Squares of differential operators for a quartic dispersion

(a) On the line, with p = −i d/dx, let H = p⁴ + (1/2)px²p + 4x⁴. Enclose E₀, the infimum of ⟨H⟩.
(b) As in (a), with H = p⁴ + 3px²p + 4x⁴.

Bounds are rounded outwards (lower ones down, upper ones up). Gaps and percentages come from the rounded numbers as printed.

(a) H is real, so take ψ real. Products are reduced by parts: ∫fψψ′ = −½∫f′ψ², ∫fψ′ψ″ = −½∫f′ψ′² and ∫fψψ″ = ∫(½f″ψ² − fψ′²).

The squares
  ‖ψ″ − (1/4)x²ψ + (3/4)ψ‖² = ⟨p⁴ + (1/2)px²p − (3/2)p² + (1/16)x⁴ − (3/8)x² + 1/16⟩
  (63/16)‖x²ψ − (25/63)ψ‖² = ⟨(63/16)x⁴ − (25/8)x² + 625/1008⟩
  (3/2)‖ψ′ + (3/2)xψ‖² = ⟨(3/2)p² + (27/8)x² − 9/4⟩
  (1/8)‖xψ‖² = ⟨(1/8)x²⟩
add up to ⟨H − 395/252⟩, so E₀ ≥ 395/252 > 1.567.

Mixing xψ′ into the squares does better:
  ‖ψ″ + 2x²ψ + (53/25)xψ′ + (27/25)ψ‖² = ⟨p⁴ + (309/625)px²p − (107/25)p² + 4x⁴ − (42/5)x² + 1798/625⟩
  (7/1250)‖xψ′ − (12/7)ψ‖² = ⟨(7/1250)px²p + 114/4375⟩
  (107/25)‖ψ′ + (149/107)xψ‖² = ⟨(107/25)p² + (22201/2675)x² − 149/25⟩
  (269/2675)‖xψ‖² = ⟨(269/2675)x²⟩
These add up to ⟨H − 107/35⟩, so E₀ ≥ 107/35 > 3.057.

The state e^(−3x²/4) has ⟨p⁴⟩ = 27/16, ⟨px²p⟩ = 3/4 and ⟨x⁴⟩ = 1/3, so E₀ ≤ 27/16 + 3/8 + 4/3 = 163/48 < 3.396.

The state (1 + x²/2)e^(−x²) has ⟨p⁴⟩ = 105/83, ⟨px²p⟩ = 273/332 and ⟨x⁴⟩ = 537/1328, so E₀ ≤ 105/83 + 273/664 + 537/332 = 2187/664 < 3.294.

So 3.057 ≤ E₀ ≤ 3.294, a gap of 8.0% of the height above the least value of H's Weyl symbol (2.97). Numerically (uncertified) E₀ ≈ 3.2247. On the same scale the lower bounds 1.567 and 3.057 miss it by 56% and 5.6%, and the upper bounds 3.396 and 3.294 by 5.8% and 2.3%.

(b) The squares
  ‖ψ″ − (3/2)x²ψ + (4/3)ψ‖² = ⟨p⁴ + 3px²p − (8/3)p² + (9/4)x⁴ − 4x² − 11/9⟩
  (7/4)‖x²ψ − (4/21)ψ‖² = ⟨(7/4)x⁴ − (2/3)x² + 4/63⟩
  (8/3)‖ψ′ + (21/16)xψ‖² = ⟨(8/3)p² + (147/32)x² − 7/2⟩
  (7/96)‖xψ‖² = ⟨(7/96)x²⟩
add up to ⟨H − 587/126⟩, so E₀ ≥ 587/126 > 4.658.

The state e^(−3x²/4) has ⟨p⁴⟩ = 27/16, ⟨px²p⟩ = 3/4 and ⟨x⁴⟩ = 1/3, so E₀ ≤ 27/16 + 9/4 + 4/3 = 253/48 < 5.271.

So 4.658 ≤ E₀ ≤ 5.271, a gap of 16% of the height above the least value of H's Weyl symbol (3.74). Numerically (uncertified) E₀ ≈ 5.2400. On the same scale the lower bound misses it by 16%, and the upper by 0.83%.